Enclosing the natural occupation numbers of sextet MnS

MnS has a bond of 2.06 Å, with z pointing from Mn to S. Ĥ is the Coulomb Hamiltonian of 13 electrons (28 more are frozen) in 10 orbitals: 9σ² 10σ² 4π⁴ 1δ² 11σ¹ 5π² of Hartree–Fock (ROHF) in def2-TZVP, and the virtual combination closest to the MINAO space. Its rounded integrals define a finite-basis problem, not the continuum one. Energies are in mEh, with totals counted from E(ROHF) = −1547.352 Eh. The spin-averaged Fock levels are 9σ −805 (90% on S), 10σ −345 (77% on S), 4π −310 (95% on S), 1δ −176 (100% on Mn), 11σ −170 (99% on Mn), 5π −163 (96% on Mn) and 12σ 52 (69% on Mn). Percentages are uncertified weights of orbitals on atoms and, below, of vectors in excitations i → a of the ROHF determinant (only the largest are listed).

ψ is the lowest of 522 ⁶A₁ states (in C₂v), and n₁ ≥ … ≥ n₁₀ are the eigenvalues of its spin-summed one-electron density matrix. Given sharp floors L under its energy and β under the next level, bound them from the energies E and occupations of trial states φ: configuration interaction truncated by excitation rank. Bounds are rounded outwards. Widths are taken from the printed bounds; other table entries, intermediate steps and diagnostics use unrounded values.

The margin (±) from Weyl's inequality is rounded up.

The second ⁶A₁ level (68% 10σ → 12σ), rounded down, is β = 91. A verified Cholesky factorization of Ĥ − β plus a rank-one term proves that only ψ lies below it (this step needs the whole matrix, and is not timed below). A converged Temple bound gives L ≈ −21.70347. By Eckart, the angle between φ and ψ has sin²θ ≤ (E − L)/(β − L). Half of any orbital's occupation is a probability, sin²α, and no measurement separates two states by more than their angle, so α moves by at most θ. By min–max this holds for each n_k.

CISD lies 0.53780 above L, so θ ≤ arcsin √(0.53780/112.703) ≈ 0.06914. Its n₁₀ = 0.1016 has α = 0.2273, so ψ's lies between 2 sin²(0.2273 − θ) and 2 sin²(0.2273 + θ), in [0.049, 0.171]. Its n₄ = 1.9032 has α = 1.3489, so ψ's lies between 2 sin²(1.3489 − θ) and 2 sin²(1.3489 + θ), in [1.835, 1.954]. Weyl's inequality with the trace distance gives only n₁₀ = 0.1016 ± 0.139, which does not even prove it positive. The last column divides by the uncertified true n₁₀ = 0.105.
φ | dimension | ms to find φ | E − L | θ ≤ | true θ (uncertified) | n₄ of φ | of ψ | n₁₀ of φ | of ψ | width/n₁₀
ROHF | 1 | <0.1 | 21.7 | 0.455 | 0.32 | 2 | [1.614, 2] | 0 | [0, 0.386] | 3.7
CIS | 21 | 0.4 | 15.6 | 0.382 | 0.20 | 1.9539 | [1.481, 2] | 0.0461 | [0, 0.519] | 4.9
CISD | 119 | 1 | 0.538 | 0.0692 | 0.030 | 1.9032 | [1.835, 1.954] | 0.1016 | [0.049, 0.171] | 1.2
CISDT | 349 | 10 | 0.00230 | 0.00452 | 0.0011 | 1.9005 | [1.8965, 1.9044] | 0.1053 | [0.1013, 0.1094] | 0.077

With CISDT's θ ≤ 0.00452:
occupation | φ's natural orbital | in φ | α | in ψ
n₁ | 98% 9σ | 1.9995 | 1.5543 | [1.99911, 1.99972]
n₂, n₃ | 100% 4π | 1.9941 | 1.5167 | [1.9931, 1.9951]
n₄ | 98% 10σ | 1.9005 | 1.3458 | [1.8965, 1.9044]
n₅, n₆ | 100% 5π | 1.0052 | 0.7880 | [0.996, 1.015]
n₇, n₈ | 100% 1δ | 1.0000 | 0.7854 | [0.990, 1.009]
n₉ | 98% 11σ | 0.9961 | 0.7834 | [0.987, 1.006]
n₁₀ | 99% 12σ | 0.1053 | 0.2315 | [0.1013, 0.1094]

Between 0.02 and 1.98, a common rule for choosing active orbitals, lie n₄ to n₁₀, and provably no others. Lowering L by 0.1 would widen n₁₀ to [0.080, 0.134], by 1 to [0.037, 0.205] and by 10 to [0, 0.496].

Varying Mn–S, with new orbitals, CISDT gives:
Mn–S | E − L | β − L | θ ≤ | n₄ of φ | of ψ | n₁₀ of φ | of ψ
1.80 Å | 0.0135 | 131 | 0.0102 | 1.9192 (10σ) | [1.910, 1.927] | 0.0865 (12σ) | [0.078, 0.095]
2.06 Å | 0.00230 | 113 | 0.00452 | 1.9005 (10σ) | [1.8965, 1.9044] | 0.1053 (12σ) | [0.1013, 0.1094]
2.30 Å | 0.00117 | 93 | 0.00355 | 1.8479 (10σ) | [1.8441, 1.8517] | 0.1562 (12σ) | [0.1523, 0.1601]
2.50 Å | 0.00102 | 80 | 0.00356 | 1.7990 (10σ) | [1.7947, 1.8033] | 0.2051 (12σ) | [0.2008, 0.2095]

So n₁₀ rises at each step from 1.80 Å to 2.50 Å.